Stability against breakup of charges (+2, +3, −2, −2) of masses (5, 1.5, 1, 1) in a plane

Four point charges move in a continuous plane, with H = Σ pᵢ²/2mᵢ + Σᵢ<ⱼ qᵢqⱼ/rᵢⱼ and ħ = 1. Particles 1 to 4 have charges +2, +3, −2, −2 and masses 5, 1.5, 1, 1. E is the bottom of the spectrum, at zero total momentum, with identical particles symmetric in space. Labels such as 13 name groups of particles. Is there a bound state, and by how much?

All bounds are rounded outwards (lower ones down, upper ones up), with T and the required −V rounded up. Percentages come from the printed numbers and, except the first trial function's, are rounded down.

By the HVZ theorem the continuum starts at the lowest breakup into two fragments. A trial energy proves binding only against lower bounds on those. A fragment with no attraction counts as 0, and a pair with attraction −g/r and ν = 1/mᵢ + 1/mⱼ has −2g²/ν. Triples are bounded below by a verified local energy (Barta) or by their pairs. Upper bounds come from Gaussians or from their own breakups. Rounded outwards:
13, 14: g = 4, ν = 1.2, energy [−26.667, −26.666]
23, 24: g = 6, ν = 5/3, energy −43.2
123, 124: [−43.260, −43.200], not shown to be below its pair 23
134: [−29.919, −29.717], at least 11% below its pair 13
234: [−58.563, −58.274], at least 34% below its pair 23

The breakups, up to symmetry, are:
fragments | their charges | energy
13 + 24 | 0, +1 | [−69.867, −69.866]
234 + 1 | −1, +2 | [−58.563, −58.274]
123 + 4 | +3, −2 | [−43.260, −43.200]
134 + 2 | −2, +3 | [−29.919, −29.717]
12 + 34 | +5, −4 | 0
The lowest is 13 + 24.

A first trial function is exp(−Σ aᵢⱼrᵢⱼ²), with a₁₃ = a₁₄ = 5.3, a₂₃ = a₂₄ = 10 and the rest zero. Its kinetic energy is Σaν ≈ (2 × 5.3 × 1.2 + 2 × 10 × 5/3) ≈ 46.1. Each ⟨1/r⟩ is √(2π/Ω), where Ω is the pair's resistance in a network of conductances aᵢⱼ: Ω₁₂ = 0.1443, Ω₁₃ = Ω₁₄ = 0.1270, Ω₂₃ = Ω₂₄ = 0.08268, Ω₃₄ = 0.1307. The potential energy is 6 × 6.599 − 8 × 7.034 − 12 × 8.717 + 4 × 6.933 ≈ −93.6. The total, about −47.5, is 32% short of −69.867.

Sums of such Gaussians, symmetrized and with every aᵢⱼ locally optimized as a random search adds terms, under a growing cap on their widths, give in ball arithmetic the upper bounds U. Margins are relative, and rounded down.
Gaussians | U | margin below −69.867 | seconds
1 | −56.4 | −19.3% | 0.02
3 | −69.4 | −0.669% | 0.07
8 | −75.8 | 8.49% | 0.3
20 | −77.521 | 10.9% | 0.7
60 | −77.851 | 11.4% | 2.1
200 | −77.879 | 11.4% | 9.4

U first passes −69.867 with eight Gaussians. The system is bound, by at least 8.01. A separate splitting of H into triples gives E ≥ −90.26, so the binding energy is at most 20.4.

In the last trial state (⟨1/r⟩ is rounded so as to raise the energy, and ⟨r⟩ is uncertified):
pairs | qᵢqⱼ | ⟨1/r⟩ | ⟨r⟩ | ⟨r⟩ of the pair alone
12 | +6 | 5.6958 | 0.249 | –
13, 14 | −4 | 9.9885 | 0.201 | 0.150
23, 24 | −6 | 11.295 | 0.187 | 0.139
34 | +4 | 6.3813 | 0.251 | –
Its potential energy is thus V ≤ −155.74, and its kinetic energy is found to be T ≤ 24.793/m₁ + 31.863/m₂ + 25.840/m₃ + 25.840/m₄. For other masses the same state, best dilated, gives E ≤ −V²/(4T). That proves binding if it's below each breakup whose fragments don't have opposite charges, since a 1/r tail binds any that do. For example:
change | T | E ≤ | those breakups ≥ | verdict
m₁ × 0.8 | 79.121 | −76.63 | −68.80 (13 + 24) | bound
m₁ × 1.25 | 76.889 | −78.86 | −70.79 (13 + 24) | bound
m₂ × 0.8 | 83.192 | −72.88 | −65.94 (13 + 24) | bound
m₂ × 1.25 | 73.633 | −82.35 | −73.63 (13 + 24) | bound
m₃ × 0.8 | 84.341 | −71.89 | −65.27 (13 + 24) | bound
m₃ × 1.25 | 72.713 | −83.39 | −75.76 (14 + 23) | bound
m₃ and m₄ × 0.8 | 90.801 | −66.78 | −59.64 (13 + 24) | bound
m₃ and m₄ × 1.25 | 67.545 | −89.77 | −81.10 (13 + 24) | bound
At the original masses it's enough that −V ≥ 147.54 > √(4 × 77.881 × 69.867). The repulsions add up to at most 59.70 and can only raise thresholds, so they could all be 13% stronger.